Exact dimer ground states of a spin-½ chain with one dimer and a lone spin per cell

Each cell n ∈ ℤ has spins aₙ, bₙ and cₙ of length ½ (ħ = 1), in that order. With Tₙ = aₙ + bₙ,

H = D + λV, D = Σₙ 0.5 Tₙ², V = Σₙ [aₙ·Tₙ₊₁ + bₙ·Tₙ₊₁ + cₙ·Tₙ₊₁ + cₙ₊₁·Tₙ].

Singlets on these dimers have energy 0. Bracket the range −λ₋ ≤ λ ≤ λ₊ in which no state is lower.

Bounds are rounded outwards (lower ones down, upper ones up). Percentages come from the printed bounds.

If C is a spin, or a sum of spins, outside a dimer of total spin T, and has length at most ℓ, then −r T²/2 ≤ C·T ≤ ℓ T²/2, with r = 1 for ℓ = ½ and ℓ + 1 otherwise, the triplet being the worst case. H ≥ 0 as long as each dimer's term in D pays for its terms in λV.

For λ > 0, the terms of V, grouped by dimer, obey (aₙ₋₁ + bₙ₋₁ + cₙ₋₁ + cₙ₊₁)·Tₙ ≥ −3 Tₙ²/2, so λ₊ ≥ 1/3. H is also the sum of the translates of

(1/12) T₁² + (1/3) T₂² + (1/12) T₃² + λ[0.5 a₁·T₂ + 0.5 a₂·T₃ + 0.5 b₁·T₂ + 0.5 b₂·T₃ + (2/3) c₁·T₂ + (1/3) c₂·T₃ + (1/3) c₂·T₁ + (2/3) c₃·T₂],

which on a₁…c₃ first turns negative at |λ| = 0.4056 for total spin ½, 0.3688 for 3/2, 0.5111 for 5/2 and 3.7056 for 7/2 (and no sooner for any other), so λ₊ ≥ 0.368.

Any state with ⟨λV⟩ < 0 wins once |λ| > ⟨D⟩/|⟨V⟩|. Trial states that gained little or nothing are left out. As a product state that repeats every two cells, point a₁, b₁, c₁ up and a₂, b₂, c₂ down. Per cell this has ⟨D⟩ = 1 and ⟨V⟩ = −2, so λ₊ ≤ 1/2. The best state of a finite run, with singlets and unpolarized lone spins elsewhere, gives λ₊ ≤ 0.4306 on c₁…c₄ (total spin 0). Matrix-product states of bond dimension χ give λ₊ ≤ 0.9958/2.4507 ≤ 0.4064 (χ = 4), 0.9999/2.5308 ≤ 0.3951 (χ = 8), 1.0000/2.5439 ≤ 0.3931 (χ = 16) and 1.0000/2.5480 ≤ 0.3925 (χ = 32). Sharing each term among its copies in a cluster, equally or optimally, gives these lower bounds on λ₊:

best cluster tried of each length | equal shares | optimized | short of 0.3925 by | time
a₁…c₂ | 0.292 | 0.292 | 26% | 0.03 s
c₁…c₃ | 0.324 | 0.333 | 15% | 0.04 s
a₁…b₃ | 0.3039 | 0.346 | 12% | 0.05 s
a₁…c₃ | 0.333 | 0.368 | 6.2% | 0.09 s
c₁…c₄ | 0.326 | 0.369 | 6.0% | 0.2 s
a₁…b₄ | 0.2999 | 0.369 | 6.0% | 1 s
a₁…c₄ | 0.322 | 0.369 | 6.0% | 4 s

So 0.369 ≤ λ₊ ≤ 0.3925. The lower bound comes from the row c₁…c₄, and the upper from the state with χ = 32, by separate certificates that are not printed.

For λ < 0, the terms of −V, grouped by dimer, obey −(aₙ₋₁ + bₙ₋₁ + cₙ₋₁ + cₙ₊₁)·Tₙ ≥ −2 Tₙ²/2, so λ₋ ≥ 1/2.

As a product state that repeats every cell, point a₁, b₁, c₁ up. Per cell this has ⟨D⟩ = 1 and ⟨V⟩ = 2, so λ₋ ≤ 1/2. So λ₋ = 1/2 exactly.